Matching powers in a factorization for a quartic potential on the half-line

(a) A particle on the half-line x > 0, with ψ(0) = 0, has H = −d²/dx² + V with V = 9x⁴ + 6x³ + 5x²/4 − 12x (ħ²/2m = 1). E₀ is its lowest energy. Choose the factorization so as to cancel as much of V as possible. Does it give E₀ exactly?
(b) As in (a), with V = 9x⁴ + 9x³ + 5x²/2 − 12x.
(c) As in (a), with V = 9x⁴ + 18x³ + 37x²/4 − 12x.

Bounds are rounded outwards (lower ones down, upper ones up). Gaps and percentages come from the rounded numbers as printed.

(a) Writing ψ = xf(x) makes f a radial function in 3 dimensions, with ∇²f = f″ + 2f′/x and weight x².

For real W(x), integrating ‖f′ + Wf‖² by parts gives H = A†A + U, with A = d/dx + W and U = V + div W − W², where div W = W′ + 2W/x (it is enough to treat f that vanish near x = 0). As A†A ≥ 0, E₀ ≥ inf U, and a number lies under U if the difference can be written with no negative term. Take W = ax² + bx, and cancel the coefficients in U of
  x⁴: 9 − a² = 0, take a = 3
  x³: 6 − 2ab = 6 − 6b = 0, so b = 1

With W = 3x² + x,
  div W = 12x + 3 and W² = 9x⁴ + 6x³ + x²
  U = x²/4 + 3
  U − 3 = x²/4 ≥ 0
so E₀ ≥ 3, though not with equality, as U isn't constant.

It pays to cancel less. For W = 119x²/40 + 21x/20,
  div W = 119x/10 + 63/20 and W² = 14161x⁴/1600 + 2499x³/400 + 441x²/400
  U = 239x⁴/1600 − 99x³/400 + 59x²/400 − x/10 + 63/20
  U − 37/12 = (3/80)(x − 4/3)² + (891/6400)x²(x − 8/9)² + 13x⁴/1280 ≥ 0
so E₀ ≥ 37/12 > 3.083.

Upper bound. The mean energy of any trial state is at least E₀. The state f = e^(−a²x²/2) has ⟨xⁿ⁺²⟩/⟨xⁿ⟩ = (n + 3)/(2a²) and ⟨x⟩ = 2/(√π·a), and kinetic energy 3a²/2. So ⟨H⟩ = 3a²/2 + 135/(4a⁴) + 24/(√π·a³) + 15/(8a²) − 24/(√π·a), which has a minimum near a = 1.88, and a = 9/5 gives E₀ ≤ 243/50 + 3125/972 + 1000/(243√π) + 125/216 − 40/(3√π) < 3.453.

So 3.083 ≤ E₀ ≤ 3.453, a gap of 4.9% of the zero-point energy (7.52). Numerically (uncertified) E₀ ≈ 3.1111. On the same scale the lower bounds 3.000 and 3.083 miss it by 1.5% and 0.37%, and the upper by 4.5%.

(b) Take W = ax² + bx, and cancel the coefficients in U of
  x⁴: 9 − a² = 0, take a = 3
  x³: 9 − 2ab = 9 − 6b = 0, so b = 3/2

With W = 3x² + 3x/2,
  div W = 12x + 9/2 and W² = 9x⁴ + 9x³ + 9x²/4
  U = x²/4 + 9/2
  U − 9/2 = x²/4 ≥ 0
so E₀ ≥ 9/2 = 4.5, though not with equality, as U isn't constant.

It pays to cancel less. For W = 149x²/50 + 77x/50,
  div W = 298x/25 + 231/50 and W² = 22201x⁴/2500 + 11473x³/1250 + 5929x²/2500
  U = 299x⁴/2500 − 223x³/1250 + 321x²/2500 − 2x/25 + 231/50
  U − 2297/500 = (299/2500)x²(x − 223/299)² + (4/65)(x − 13/20)² + x²/2990 ≥ 0
so E₀ ≥ 2297/500 = 4.594.

Upper bound. The state f = e^(−a²x²/2) has ⟨xⁿ⁺²⟩/⟨xⁿ⟩ = (n + 3)/(2a²) and ⟨x⟩ = 2/(√π·a), and kinetic energy 3a²/2. So ⟨H⟩ = 3a²/2 + 135/(4a⁴) + 36/(√π·a³) + 15/(4a²) − 24/(√π·a), which has a minimum near a = 1.98, and a = 2 gives E₀ ≤ 6 + 135/64 + 9/(2√π) + 15/16 − 12/√π < 4.816.

So 4.594 ≤ E₀ ≤ 4.816, a gap of 2.7% of the zero-point energy (8.31). Numerically (uncertified) E₀ ≈ 4.5997. On the same scale the lower bounds 4.500 and 4.594 miss it by 1.2% and 0.069%, and the upper by 2.6%.

(c) Take W = ax² + bx, and cancel the coefficients in U of
  x⁴: 9 − a² = 0, take a = 3
  x³: 18 − 2ab = 18 − 6b = 0, so b = 3

With W = 3x² + 3x,
  div W = 12x + 9 and W² = 9x⁴ + 18x³ + 9x²
  U = x²/4 + 9
  U − 9 = x²/4 ≥ 0
so E₀ ≥ 9, though not with equality, as U isn't constant.

It pays to cancel less. For W = 89x²/30 + 91x/30,
  div W = 178x/15 + 91/10 and W² = 7921x⁴/900 + 8099x³/450 + 8281x²/900
  U = 179x⁴/900 + x³/450 + 11x²/225 − 2x/15 + 91/10
  U − 181/20 = (x − 1/2)²(179x²/900 + 181x/900 + 1/5) + x²/3600 + 59x/3600 ≥ 0
so E₀ ≥ 181/20 = 9.05.

Upper bound. The state f = e^(−a²x²/2) has ⟨xⁿ⁺²⟩/⟨xⁿ⟩ = (n + 3)/(2a²) and ⟨x⟩ = 2/(√π·a), and kinetic energy 3a²/2. So ⟨H⟩ = 3a²/2 + 135/(4a⁴) + 72/(√π·a³) + 111/(8a²) − 24/(√π·a), which has a minimum near a = 2.26, and a = 9/4 gives E₀ ≤ 243/32 + 320/243 + 512/(81√π) + 74/27 − 32/(3√π) < 9.200.

So 9.050 ≤ E₀ ≤ 9.200, a gap of 1.3% of the zero-point energy (11.3). Numerically (uncertified) E₀ ≈ 9.0753. On the same scale the lower bounds 9.000 and 9.050 miss it by 0.67% and 0.22%, and the upper by 1.1%.